Heat-bath dynamics of a binary source with two bits of memory

A doubly infinite stationary sequence of bits continues with a 1 after 00, 01, 10 and 11 with probabilities 1/3, 1/4, 2/3 and 2/3. At rate 1 each site is redrawn given all the others. Bound the generator's gap Δ in equilibrium.

All bounds are rounded outwards (lower ones down, upper ones up), and net rates are rounded down. The percentage width comes from the printed bounds, as does the percentage after “at least”, which is rounded down.

Minus the generator is H = Σhᵢ, with projectors hᵢ = 1 − (conditional average over site i). In each context, with a dot for that site, the odds of 0:1 are
32:9 in 00·00
8:9 in 00·01 10·00
6:1 in 00·10 01·00
1:1 in 00·11 11·00
3:2 in 01·01 10·10
27:4 in 01·10
9:8 in 01·11 11·10
2:9 in 10·01
1:4 in 10·11 11·01
3:16 in 11·11

Path coupling gives Δ ≥ κ if a one-site difference between two copies always heals faster, by κ, than it spreads. It spreads to a neighbour at the difference of that neighbour's two flip rates. The worst contexts, one for each net rate:
context | healing rate | spreading rates at offsets −2,−1,1,2 | net
0010·1011 | 1 | 216/697, 6/85, 11/85, 120/323 | 0.118
1011·1111 | 1 | 2/5, 6/85, 4/95, 120/323 | 11/95
0011·1101 | 1 | 5/14, 6/85, 6/85, 2/5 | 0.101
1001·1101 | 1 | 2/5, 1/34, 6/85, 2/5 | 1/10
1011·1101 | 1 | 2/5, 6/85, 6/85, 2/5 | 1/17
So Δ ≥ 1/17. Taking each rate at its worst over all contexts, as Dobrushin does, leaves 1 − 2/5 − 11/85 − 11/85 − 2/5, which fails.

H² is H plus anticommutators, and only nearby ones can be negative. They obey {hᵢ,hⱼ} ≥ −c(hᵢ + hⱼ), with c the largest canonical correlation below 1 between the two sites, given the rest. The leading cases at each distance, one for each nonzero value:
context | joint weights | c²
00··00 | [[64,18], [18,3]] | 132²/(82·21·82·21) = 484/82369
00··01 | [[32,36], [9,6]] | 132²/(68·15·41·42) = 242/24395
00··11 | [[8,8], [9,8]] | 8²/(16·17·17·16) = 1/1156
01··10 | [[27,18], [18,16]] | 108²/(45·34·45·34) = 36/7225
01··11 | [[9,36], [6,32]] | 72²/(45·38·15·68) = 24/8075
10··01 | [[8,9], [9,6]] | 33²/(17·15·17·15) = 121/7225
11··11 | [[3,12], [12,64]] | 48²/(15·76·15·76) = 16/9025
00·1·00 | [[6,1], [1,1]] | 5²/(7·2·7·2) = 25/196
00·1·01 | [[6,4], [1,4]] | 20²/(10·5·7·8) = 1/7
00·1·11 | [[18,16], [3,16]] | 240²/(34·19·21·32) = 0.133
01·1·01 | [[27,18], [4,16]] | 360²/(45·20·31·34) = 72/527
10·1·01 | [[3,2], [2,8]] | 20²/(5·10·5·10) = 4/25
10·1·11 | [[9,8], [6,32]] | 240²/(17·38·15·40) = 48/323
11·1·11 | [[27,24], [24,128]] | 2880²/(51·152·51·152) = 0.138
So c ≤ 11/85 and 2/5 at distances 1 and 2: H² ≥ (1 − 2Σc)H has coefficient −1/17 and fails.

The transfer matrix on 00, 01, 10, 11 is [[8,4,0,0], [0,0,9,3], [4,8,0,0], [0,0,4,8]]/12. From (x − 1)(36x³ − 12x² − 14x + 5) = 0 its top eigenvalue is 1, with left vector (4, 4, 4, 3) and right (1, 1, 1, 1). So P(000) = 8/45, P(001) = 4/45, P(010) = 1/5, P(011) = 1/15, P(100) = 4/45, P(101) = 8/45, P(110) = 1/15, P(111) = 2/15.

Upper bounds. A test function Σₓe^(ikx)uₓ gives Δ ≤ f/S, its Dirichlet form over its variance, per site. Below, [w] is 1 where the string w occurs and 0 elsewhere. For u = [0] at k = π, f sums probability × rate × |change|² over one direction of each move that contributes: 00(1→0)00 1/45 × 32/41 × 1; 00(1→0)01 2/45 × 8/17 × 1; 00(1→0)10 1/135 × 6/7 × 1; 00(1→0)11 2/135 × 1/2 × 1; 10(1→0)00 2/45 × 8/17 × 1; 10(1→0)01 4/45 × 2/11 × 1; 10(1→0)10 2/135 × 3/5 × 1; 10(1→0)11 4/135 × 1/5 × 1; 01(1→0)00 1/135 × 6/7 × 1; 01(1→0)01 2/135 × 3/5 × 1; 01(1→0)10 2/135 × 27/31 × 1; 01(1→0)11 4/135 × 9/17 × 1; 11(1→0)00 2/135 × 1/2 × 1; 11(1→0)01 4/135 × 1/5 × 1; 11(1→0)10 4/135 × 9/17 × 1; 11(1→0)11 8/135 × 3/19 × 1. S is the Fourier sum of the covariances at all distances. The best few distinct bounds from each length of string, with k the best multiple of π/2 or π/3 for each u:
u | mean | covariance at distance 0, 1, … | k | S | f | Δ ≤
[0] | 8/15 | 56/225, −4/225, 7/75 | π | 272/435 | 0.186 | 0.298
[01] | 4/15 | 44/225, −16/225, 14/225 | π | 284/435 | 0.243 | 0.373
[11] | 1/5 | 4/25, 7/75, 11/225 | 0 | 44/75 | 0.272 | 0.464
[010] | 1/5 | 4/25, −1/25, 3/50 | π | 74/145 | 0.1888 | 0.370
[101] | 8/45 | 296/2025, −64/2025, 116/2025 | π | 1816/3915 | 0.190 | 0.410
[0101] | 2/15 | 26/225, −4/225, 11/225, −4/225 | π | 158/435 | 0.184 | 0.507
Optimizing u on 3, 4, 5, 7, 9 sites (4, 8, 16, 64, 256 parameters, 0.5 s) gives Δ ≤ 0.2974, 0.2974, 0.2973, 0.2973, 0.2973 at k = π.

Lower bounds. Let εₘ be the least nonzero level of m consecutive terms with the worst fixed boundary. Terms more than 2 apart commute, so their products are ≥ 0, and ‖h‖ ≤ 1. Squaring the block and adding its translates, as Knabe did, then gives Δ ≥ (mεₘ − 2²)/(m − 2), which no length below makes positive. A semidefinite program also finds a γ for which H² − γH splits into positive m-term pieces and positive distant products, so Δ ≥ γ.
m | largest matrix | εₘ ≥ | that boundary | unknowns in the program | γ | seconds
3 | 8 | 0.6380 | 11…11 | 96 | 0.2888 | 0.07
4 | 16 | 0.5981 | 10…01 | 448 | 0.2931 | 0.2
5 | 32 | 0.5022 | 11…11 | 1920 | 0.2946 | 2
6 | 64 | 0.4716 | 00…00 | – | not run | 0.06
7 | 128 | 0.4335 | 00…00 | – | not run | 0.2
8 | 256 | 0.4105 | 00…00 | – | not run | 0.7

So 0.2946 ≤ Δ ≤ 0.2973, a width of 0.91% of the upper bound. The level ε₈ exceeds Δ by at least 38%.